Zero-point energy of ⁹Be¹²C⁺ from local energies

The ⁴Σ⁻ state of ⁹Be¹²C⁺, not rotating and with electron spin ignored, is modelled in cm⁻¹ on the whole line by

H = −15.85 d²/dx² + V, V = 19460y² + 5300y³ + 1800y⁴, y = 1 − e⁻ˣ < 1.

Here x = 2.2(r − 1.589) for a bond length r in Å, and the reduced mass 5.1468 u gives the kinetic coefficient K = 15.85. V was fitted to CCSD(T)/def2-TZVPP energies from 1.32 to 2.06 Å (rms error 7 cm⁻¹ about its unrounded minimum) and made to keep a single well outside that range; the rounded numbers define H.

Enclose the lowest eigenvalue E₀, and test the spectroscopic formulas for ⁹Be¹²C⁺ against it. All claims are about this model, not about experiment.

Bounds, including any figure marked "at least", are rounded outwards (lower ones down, upper ones up). Slacks and percentages come from the printed numbers.

Expanding, V = 19460(x² − 0.7276x³ + 0.2673x⁴ + …). Perturbation theory then gives levels Y₀₀ + ωₑ(v + ½) − ωₑxₑ(v + ½)², with ωₑ = 2√(15.85·19460) = 1110.7493, ωₑxₑ = 9.3801 and Dunham's constant Y₀₀ = −0.2470.

A Morse curve D(y − η)² has levels (2v + 1)√(KD)(1 − η) − K(v + ½)². With D = 15671 and η = −0.0053, V minus that curve is about −0.4402 − 166.1y + 3789y² + 5300y³ + 1800y⁴, which is at least −2.21 (lowest at y = 0.021). So

E₀ ≥ √(15.85·15671)·1.0053 − 15.85/4 − 2.21 ≥ 494.8.

For A = d/dx + W(y), H = K A†A + U with U = V − KW² + K(1 − y)dW/dy, so E₀ ≥ min U. A linear W repeats the Morse comparison. A term wy² in W would cancel the 5300y³ at w ≈ 4.78, and keeps U bounded below for |w| < √(1800/15.85) = 10.7. Take

W = −0.3639 + 34.99y + 4.75y²,
U ≈ 552.493 − 0.3848y − 40.94y² + 31.38y³ + 1442y⁴.

U has minima 552.192 at y = −0.125 and 552.207 at y = 0.114, so E₀ ≥ 552.19. That removes 99% of the Morse bound's slack. It is still 0.61 under the best upper bound below, 552.795140. In an uncertified grid solution the discarded K⟨A†A⟩ accounts for 0.0021 cm⁻¹, and the rest is the mean of U above the bound.

From above, take φ = exp(−34.7x − 35e⁻ˣ). Integrating by parts, 70⟨yⁿ⁺¹⟩ = (0.6 − n)⟨yⁿ⟩ + n⟨yⁿ⁻¹⟩, so ⟨y⟩ = 0.008571, ⟨y²⟩ = 0.0142367, ⟨y³⟩ = −3.98×10⁻⁵ and ⟨y⁴⟩ = 0.0006115. The kinetic energy is 15.85·34.7/2, and

E₀ ≤ ⟨H⟩ ≈ 274.998 + 277.047 − 0.211 + 1.101, at most 552.94.

The local energy Hφ/φ ≈ 553.32 − 221.9y + 43.75y² + 5300y³ + 1800y⁴ has variance σ² = 462.88. Also V ≥ 15890(y + 0.016)² − 21, which puts E₁ above 1472. Temple's inequality, E₀ ≥ ⟨H⟩ − σ²/(E₁ − ⟨H⟩), then lowers ⟨H⟩ by 462.88/(1472 − 552.94) ≈ 0.504, to E₀ ≥ 552.43.

Now multiply φ by a polynomial F(y). Any positive ψ gives Barta's bound E₀ ≥ min Hψ/ψ, which is the factorization with W = −ψ′/ψ; a linear program chooses F for it. Temple's bound uses the F of lowest energy (Ritz's). Each slack is the distance below 552.795140, relative to the anharmonic shift |E₀ − ωₑ/2| = 2.58.

degree ≤ | Barta | slack | Temple | slack | Ritz (upper) | time
0 | −13015.3 | 526000% | 552.43 | 14% | 552.94 | 200 ms
2 | −2859.3 | 132000% | 552.45 | 13% | 552.94 | 300 ms
4 | 532.1 | 802% | 552.7924 | 0.11% | 552.79560 | 400 ms
6 | 552.44 | 14% | 552.795097 | 0.0017% | 552.795146 | 600 ms
8 | 552.783 | 0.47% | 552.795137 | 0.00012% | 552.795140 | 1.8 s

Barta's certificate for degree ≤ 6 is F = 1 + 0.06521y + 0.0387y² − 1.5709y³ − 1.57y⁴ − 0.53y⁵ + 2.66y⁶. Its local energy dips to 6133 at y = −1.893, 552.454 at y = −0.269, 552.448 at y = −0.043, 552.446 at y = 0.154, 1259 at y = 0.887 and 7475 at y = 1.000, while φ has an rms width of 0.12 in y. Sturm's theorem shows that neither F nor (H − 552.44)(Fφ)/φ has a root with y ≤ 1.

Barta's bound passes Temple's for φ alone at degree 6. For ⁹Be¹²C⁺ the best enclosure is 552.795137 ≤ E₀ ≤ 552.795140 cm⁻¹. Hence ωₑ/2 = 555.37 is too high by at least 2.5, ωₑ/2 − ωₑxₑ/4 = 553.030 is too high by at least 0.23 and ωₑ/2 − ωₑxₑ/4 + Y₀₀ = 552.7826 is too low by at least 0.012.

Gaps and ratios use the printed bounds unless stated. Intermediate decimals and uncertified values are each rounded from full precision. The final lower bound is the table's at degree 8, and the worked certificates are lower rungs.